Cutting a 12-site piece of the triangular lattice into fragments: lower bounds in the Hubbard model

The sites, with one orbital each, lie on a triangular grid:

   1
 2   3   4   5   6
   7       8       9
        10  11  12

The 16 nearest-neighbour bonds are 1–2–3–4–5–6, 10–11–12, 1–3, 2–7, 3–7, 4–8, 5–8, 6–9, 8–10, 8–11 and 9–12. The Hamiltonian is H = −t Σ hᵢⱼ + U Σ nᵢ↑nᵢ↓, where hᵢⱼ = Σσ (c†ᵢσ cⱼσ + h.c.) hops along a bond. Here t = 1 and U = 2, so energies are in units of t.

We bound E₀, the lowest energy of this finite lattice model with 12 electrons, using interacting pieces of at most five sites.

Bounds are rounded outwards (lower ones down, upper ones up), unless marked “about”. Gaps and percentages come from the printed numbers.

From above, the best determinant found, which breaks spin symmetry with |n↑ − n↓| up to 0.22, gives −10.495 and a Lanczos vector of spin 0 over 853,776 determinants gives E₀ ≤ −11.198, with a hopping energy of −15.9. For a lower bound, put xᵢ = nᵢ − 1 and qᵢ = xᵢ²/2. Since Σxᵢ = 0, the on-site terms equal 2Σqᵢ, and any multiple μΣxᵢ can be subtracted. If H is cut into pieces, E₀ is at least the sum of their lowest eigenvalues, each taken over all electron numbers N and spins S (Anderson's bound).

Start with the bonds. Each term is shared equally among those of the 16 pieces that contain it. Here μ = 0. Like pieces share a row.

piece | how many | N, S | energy ≥
−h₁₂ + q₁ + (2/3)q₂ | 5 | 2, 0 | −1.6263
−h₁₃ + q₁ + (1/2)q₃ | 3 | 2, 0 | −1.6599
−h₂₃ + (2/3)q₂ + (1/2)q₃ | 5 | 2, 0 | −1.7295
−h₄₅ + (2/3)(q₄ + q₅) | 1 | 2, 0 | −1.6943
−h₆₉ + q₆ + q₉ | 2 | 2, 0 | −1.5616

So E₀ ≥ −5×1.6263 − 3×1.6599 − 5×1.7295 − 1.6943 − 2×1.5616 = −26.5762. The pieces' ground states disagree: ⟨q₂⟩ is 0.199 in {1, 2} but 0.214 in {2, 3} (the symmetry-averaged trial state has 0.205). Moving a little of a term to the piece where it contributes the higher energy raises the sum.

The next table tunes the shares, then adds a free-electron piece that spans the whole graph (its minimum is −Σ|one-electron levels|), and then lets overlapping pieces trade terms Sᵢ·Sⱼ, xᵢxⱼ and longer hops that cancel in the sum. Each entry has its own tuned μ. A piece that lies inside a larger one is dropped.

pieces | how many | sites in each | equal | tuned | free piece | trades | gap/hopping energy | seconds
bonds | 16 | 2 | −26.58 | −26.56 | −15.09 | −15.09 | 24% | 0.8
stars (a site and its neighbours) | 8 | 3–5 | −13.64 | −12.42 | −12.24 | −12.00 | 5.0% | 2.6
connected triples | 22 | 3 | −17.47 | −14.32 | −13.21 | −13.01 | 11% | 3.4
connected sets of four | 30 | 4 | −17.19 | −12.62 | −12.37 | −11.99 | 5.0% | 10

For the connected sets of four, the three steps remove 76%, 4% and 6% of the equal shares' gap. Without the free piece, the tuned bonds do worse than simply dropping U, which gives about −16.75.

Here is a whole certificate on the stars, with the shares from the column “free piece” rounded. Here μ = 0.36. A piece's slack is its mean in the trial state less its bound.

piece | copies | N, S | energy ≥ | slack
−0.95(h₁₂ + h₂₇) − 0.91(h₁₃ + h₃₇) − 0.94h₂₃ − 0.45h₃₄ + 2(q₁ + q₂ + q₇) + 1.91q₃ + 0.47q₄ − 0.36(x₁ + x₇) − 0.32x₂ − 0.39x₃ + 0.15x₄ | 1 | 5, 1/2 | −3.072 | 0.080
−0.23(h₃₄ + h₄₅) − 0.22h₄₈ − 0.07h₅₈ + 0.09q₃ + 1.13q₄ + 0.12q₅ + 0.08q₈ + 0.08x₃ − 0.15x₄ − 0.05x₅ − 0.04x₈ | 1 | 4, 1 | −0.540 | 0.118
−0.31h₄₅ − 0.1h₄₈ − 0.33h₅₆ − 0.29h₅₈ + 0.14q₄ + 1.57q₅ + 0.48q₆ + 0.07q₈ − 0.12x₄ − 0.03x₅ + 0.03x₆ − 0.08x₈ | 1 | 4, 0 | −0.693 | 0.120
−0.05h₄₅ − 0.31h₄₈ − 0.32h₅₈ − 0.49h₈,₁₀ − 0.37h₈,₁₁ − 0.16h₁₀,₁₁ + 0.26q₄ + 0.28q₅ + 1.79q₈ + 0.86q₁₀ + 0.32q₁₁ − 0.04x₄ − 0.01x₅ + 0.21x₈ − 0.1(x₁₀ + x₁₁) | 1 | 4, 0 | −1.030 | 0.113
−0.21h₅₆ − 0.22h₆₉ + 0.03q₅ + 1.2q₆ + 0.14q₉ − 0.01x₅ − 0.15x₆ − 0.03x₉ | 1 | 3, 1/2 | −0.359 | 0.096
−0.34(h₆₉ + h₉,₁₂) + 0.32q₆ + 1.67q₉ + 0.3q₁₂ − 0.08x₆ − 0.12x₉ − 0.1x₁₂ | 1 | 4, 0 | −0.549 | 0.109
−0.27h₈,₁₀ − 0.45h₈,₁₁ − 0.58h₁₀,₁₁ − 0.42h₁₁,₁₂ + 0.06q₈ + 1.14q₁₀ + 1.74q₁₁ + 0.65q₁₂ − 0.15x₈ − 0.18x₁₀ − 0.05x₁₁ + 0.08x₁₂ | 1 | 4, 0 | −1.149 | 0.108
−0.21h₉,₁₂ − 0.18h₁₁,₁₂ + 0.19q₉ − 0.06q₁₁ + 1.05q₁₂ − 0.01x₉ − 0.16x₁₂ | 1 | 4, 0 | −0.341 | 0.083
−0.05(h₁₂ + h₂₇) − 0.09(h₁₃ + h₃₇) − 0.06h₂₃ − 0.32(h₃₄ + h₅₈) − 0.41h₄₅ − 0.37h₄₈ − 0.46h₅₆ − 0.44h₆₉ − 0.24h₈,₁₀ − 0.18h₈,₁₁ − 0.45h₉,₁₂ − 0.26h₁₀,₁₁ − 0.4h₁₁,₁₂ − 0.04x₂ − 0.05x₃ − 0.2(x₄ + x₉) − 0.26x₅ − 0.16x₆ − 0.3x₈ − 0.08x₁₀ − 0.21x₁₁ − 0.18x₁₂ | 1 | free | −4.518 | 0.225

So E₀ ≥ −3.072 − 0.540 − 0.693 − 1.030 − 0.359 − 0.549 − 1.149 − 0.341 − 4.518 = −12.251. The slacks add up to 1.052, which is this certificate's gap up to rounding, and 21% of that lies in the free piece. The best entry in the table of all the cuts gives −11.99 ≤ E₀ ≤ −11.198.